Is there a gap in a qubit chain with the moves 001 ↔ 100 and 011 ↔ 101?

Each site of an infinite chain has the states |0⟩, |1⟩, and H = Σhᵢ, where hᵢ acts on 3 consecutive sites as P₁ + P₂ + (1/2)P₃, with orthogonal projectors on
P₁: 2|001⟩ + |100⟩
P₂: 2|011⟩ − 3|101⟩
P₃: |111⟩
Bound Δ, the infimum of the positive spectrum over all finite defects and domain walls between zero-energy states.

All bounds are rounded outwards (lower ones down, upper ones up). The percentage width comes from the printed bounds, as does the percentage after “at least”, which is rounded down.

The moves conserve the count N(1). Up to period 3, the repeating pattern on which no term acts is 0.

Upper bounds. H maps a finite defect in such patterns only to other shapes and positions of it, and any positive level among these is at least Δ (z is the Bloch phase per step, tried at ±1). A search of hundreds of defects for low levels gave this example:
- …000 1 000… only hops, in steps of 2. On it 5H = 5 + 2z + 2z⁻¹. At z = −1 this is 1/5.

On 4 sites, h₁+h₂ splits the strings on which it acts into connected classes:
0001 0100 (and 2 more with this spectrum): [[4,2], [2,1]]/5, eigenvalues 0, 1
0011 0101 1001 1100: [[72,−30,26,0], [−30,45,0,0], [26,0,65,26], [0,0,26,13]]/65, characteristic polynomial x(x − 1)(325x² − 650x + 193), eigenvalues 0, (65 − 2√429)/65, 1, (65 + 2√429)/65
0111 1011 1101: [[21,−12,0], [−12,26,−12], [0,−12,18]]/26, characteristic polynomial 338x³ − 845x² + 552x − 81, eigenvalues 0.207, 0.752, 1.54
1110: 1/2
1111: 1

On 5 sites, h₁+h₂+h₃ has these lowest classes:
00001 00100 10000: [[4,2,0], [2,5,2], [0,2,1]]/5, eigenvalues 0, 3/5, 7/5
00010 01000: [[4,2], [2,1]]/5, eigenvalues 0, 1
00011 00101 01001 01100 10001 10100: [[72,−30,26,0,0,0], [−30,97,0,0,26,0], [26,0,65,26,0,0], [0,0,26,33,0,−30], [0,26,0,0,65,26], [0,0,0,−30,26,58]]/65, eigenvalues 0, 3/5 (×2), 7/5 (×2), 2
00110 01010 10010 11000: [[72,−30,26,0], [−30,45,0,0], [26,0,65,26], [0,0,26,13]]/65, characteristic polynomial x(x − 1)(325x² − 650x + 193), eigenvalues 0, (65 − 2√429)/65, 1, (65 + 2√429)/65
00111 01011 01101 10011 10101 11001 11100: [[209,−60,0,52,0,0,0], [−60,130,−60,0,0,0,0], [0,−60,130,0,−60,0,0], [52,0,0,170,−60,52,0], [0,0,−60,−60,180,0,0], [0,0,0,52,0,130,52], [0,0,0,0,0,52,91]]/130, eigenvalues 0.311, 0.356, 0.668, 1.18, …
01110 10110 11010: [[21,−12,0], [−12,26,−12], [0,−12,18]]/26, characteristic polynomial 338x³ − 845x² + 552x − 81, eigenvalues 0.207, 0.752, 1.54
01111 10111 11011 11101: [[34,−12,0,0], [−12,39,−12,0], [0,−12,26,−12], [0,0,−12,31]]/26, characteristic polynomial (x − 1)(2x − 3)(338x² − 845x + 311), eigenvalues (65 − 3√193)/52, 1, 3/2, (65 + 3√193)/52

A short certificate, checked exactly, is M = 0.05{h₁,h₂} + 0.45{h₂,h₃} + 0.5{h₃,h₄} + 0.4{h₁,h₃} + 0.6{h₂,h₄} + {h₁,h₄} + ΣᵢΣ_P aᵢ(P) g(P) Pᵢ ≥ 0, where h = Σg(P) P:
projector | g | a₁, a₂, a₃, a₄ | g − Σa
P₁ | 1 | 0.11, 0.22, 0.25, 0.28 | 0.14
P₂ | 1 | 0.2, 0.35, 0.3, 0.01 | 0.14
P₃ | 1/2 | 0.3, 0.4, −0.22, −0.12 | 0.14
The anticommutators have total weight 1 at each distance up to 3, as in H², and farther terms commute and have products ≥ 0. So the translates of M add up to at most H² − 0.14H, and Δ ≥ 0.14.

Lower bounds. Let εₘ be the least nonzero level of m consecutive terms with open ends. Terms more than 2 apart commute, so their products are ≥ 0, and ‖h‖ ≤ 1. Squaring the block and adding its translates, as Knabe did, then gives Δ ≥ (mεₘ − 2²)/(m − 2), which no length below makes positive. More flexibly, a semidefinite program makes Σᵢⱼhᵢhⱼ/(m − |i − j|) − γΣhᵢ/m + Y⊗1 − 1⊗Y ≥ 0 on the block, where Y acts on the excited states of m − 1 terms, within each class of strings that they connect. Over all translates Y cancels and only distant products are missing, so H² ≥ γH and Δ ≥ γ.
m | largest matrix | εₘ ≥ | in the class of | unknowns in Y | γ | seconds
3 | 7 | 0.2067 | 01110 | 17 | 0.0906 | 0.07
4 | 13 | 0.1613 | 000111 | 71 | 0.199999 | 0.09
5 | 24 | 0.1613 | 0001110 | – | not run | 0.02
6 | 46 | 0.1464 | 00000111 | – | not run | 0.03
7 | 86 | 0.1464 | 000001110 | – | not run | 0.05
8 | 166 | 0.1408 | 0000000111 | – | not run | 0.1
9 | 314 | 0.1408 | 00000001110 | – | not run | 0.3

What mattered at m = 4. Each version of that inequality is limited by a worst block state (uncertified), whose products at distance 0, 1, … add up to about the best γ, in units of its energy. With Y = 0 it has 24, 53, 6, 17% of its energy on successive terms, whereas Y forces equal shares.
version | % of its energy in the leading parts of h | products by distance | γ
Y = 0 | P₂: 42, P₃: 40, P₁: 18 | 0.802, −0.556, −0.396, 0.010 | none
no products beyond distance 2 | P₁: 69, P₂: 29, P₃: 2 | 0.989, −0.335, −0.498 | 0.156
full | P₁: 100 | 1.000, ≈0, −0.800, ≈0 | 0.199999

So 0.199999 ≤ Δ ≤ 1/5, a width of under 0.001% of the upper bound. The level ε₉ ≤ 0.1409, with 20, 58, 2, 15, <1, 4, ≈0, 1, ≈0% of its energy on successive terms, lies at least 29% below Δ: the ends put it inside the bulk gap.